Ground-state phase diagram of the Ising model on the ruby lattice

The infinite ruby lattice has sites (−1,−1), (2,−1), (1,1), (3,1), (−1,2), (1,3), repeated with periods (5,0) and (0,5), with metric R² = x² + xy + y². Each site has a spin σ = ±1, and H = Σ J σᵢσⱼ + Σ Y σᵢσⱼσₖσₗ, counting each pair once, with couplings labelled by symmetry class. Y acts on every image of the rectangle (2,−1), (4,−1), (1,1), (3,1) (1/2 per site).

class | R² | example | pairs per site
1 | 3 | (2,−1) to (1,1) | 1
2 | 4 | (1,1) to (3,1) | 1
3 | 7 | (4,−1) to (1,1) | 1

Bound the ground-state energy per site, E₀, for all real J₁, J₂, J₃ and Y.

With spatial averages C = ⟨σᵢσⱼ⟩ and U = ⟨σᵢσⱼσₖσₗ⟩, the energy per site is E = J₁C₁ + J₂C₂ + J₃C₃ + (1/2)YU. An inequality that holds in every state of a small cluster can be averaged over all the cluster's symmetry images. That makes it a linear constraint on these moments in any configuration, periodic or not. Below, a, b, c, … are the values on a cluster's sites, in order, and brackets give the classes of their pairs.

On the equilateral triangle a (1,1), b (3,1), c (1,3) [all pairs in class 2], ⟨(a+b+c)²⟩ = 3 + 6C₂ ≥ 1, as the sum is odd, so L₁ = 1 + 3C₂ ≥ 0.
On the rectangle a (2,−1), b (4,−1), c (1,1), d (3,1) [ac, bd in class 1; ab, cd in 2; ad, bc in 3; abcd in U], ⟨(1−a)(1+b)(1+c)(1−d) + (1+a)(1−b)(1−c)(1+d)⟩ = 2 − 4C₁ − 4C₂ + 4C₃ + 2U, so L₂ = 1 − 2C₁ − 2C₂ + 2C₃ + U ≥ 0.
On the sites of L₂, ⟨(1−a)(1−b)(1+c)(1+d) + (1+a)(1+b)(1−c)(1−d)⟩ = 2 − 4C₁ + 4C₂ − 4C₃ + 2U, so L₃ = 1 − 2C₁ + 2C₂ − 2C₃ + U ≥ 0.
On the sites of L₂, ⟨(1−a)(1+b)(1−c)(1+d) + (1+a)(1−b)(1+c)(1−d)⟩ = 2 + 4C₁ − 4C₂ − 4C₃ + 2U, so L₄ = 1 + 2C₁ − 2C₂ − 2C₃ + U ≥ 0.
On the sites of L₂, ⟨(1−a)(1−b)(1−c)(1−d) + (1+a)(1+b)(1+c)(1+d)⟩ = 2 + 4C₁ + 4C₂ + 4C₃ + 2U, so L₅ = 1 + 2C₁ + 2C₂ + 2C₃ + U ≥ 0.

These, with the obvious 1 − U ≥ 0, enclose a polytope with 9 vertices. As E is linear, its least value at a vertex bounds E₀ from below.

vertex | k with Lₖ = 0 | C₁ | C₂ | C₃ | U | E
I | 2, 3, 4 | 1 | 1 | 1 | 1 | (2J₁ + 2J₂ + 2J₃ + Y)/2
II | 1, 2, 3, 5 | 1/3 | −1/3 | −1/3 | −1/3 | (2J₁ − 2J₂ − 2J₃ − Y)/6
III | 1, 2, 5 | 1/3 | −1/3 | −1 | 1 | (2J₁ − 2J₂ − 6J₃ + 3Y)/6
IV | 1, 3, 4 | −1/3 | −1/3 | 1 | 1 | (6J₃ + 3Y − 2J₁ − 2J₂)/6
V | 1, 3, 4, 5 | −1/3 | −1/3 | 1/3 | −1/3 | (2J₃ − 2J₁ − 2J₂ − Y)/6
VI | 2, 4, 5 | −1 | 1 | −1 | 1 | (2J₂ + Y − 2J₁ − 2J₃)/2
VII | 1, 2, 3 | 1 | −1/3 | −1/3 | 1 | (6J₁ − 2J₂ − 2J₃ + 3Y)/6
VIII | 2, 3, 4, 5 | 0 | 0 | 0 | −1 | −Y/2
IX | 1, 4, 5 | −1 | −1/3 | 1/3 | 1 | (2J₃ + 3Y − 6J₁ − 2J₂)/6

Periodic structures realize these:
I: σ = +1 everywhere.
II: σ = −1 only where 2x − y ≡ 1 mod 5 (6-site cell).
III: σ = −1 only where y ≡ 3, 4 mod 5 (6-site cell).
IV: σ = −1 only where y ≡ 2, 3 mod 5 (6-site cell).
V: σ = −1 only at (2,−1), (−1,2), (1,3), with periods (5,0), (0,5) (6-site cell).
VI: σ = −1 only where x ≡ 2, 4 mod 5 (6-site cell).
VII: σ = −1 only where y ≡ 1, 2, 8, 9 mod 10 (12-site cell).
VIII: σ = +1 only at (−1,−1), (2,−1), (3,1), (−1,2), (2,4), with periods (5,0), (−5,10) (12-site cell).
IX: σ = −1 only where y ≡ 1, 4, 7, 8 mod 10 (12-site cell).

As all 9 are realized, the bound is always exact. A realized vertex is a ground state wherever no adjacent vertex (in brackets) is lower, for example:
VII: J₂ + J₃ ≥ 0 (I), J₁ + Y ≤ 0 (II), J₁ + J₃ ≤ 0 (III), J₃ ≥ J₁ (IV).
VIII: J₁ + J₂ + J₃ + Y ≥ 0 (I), J₁ + Y ≥ J₂ + J₃ (II), J₃ + Y ≥ J₁ + J₂ (V), J₂ + Y ≥ J₁ + J₃ (VI).
IX: J₁ ≥ J₃ (III), J₁ + J₃ ≥ 0 (IV), J₁ ≥ Y (V), J₂ ≥ J₃ (VI).

The last table starts from the box in which each moment has its own range, and admits the Lₖ by cluster size. It counts the region's vertices and those that a structure realizes. The searches whose results were kept took 0.4 s.

inequalities | vertices | realized | relative volume
none | 16 | 2 | 15.0
up to 3 sites | 16 | 2 | 9.97
up to 4 sites | 9 | 9 | 1.00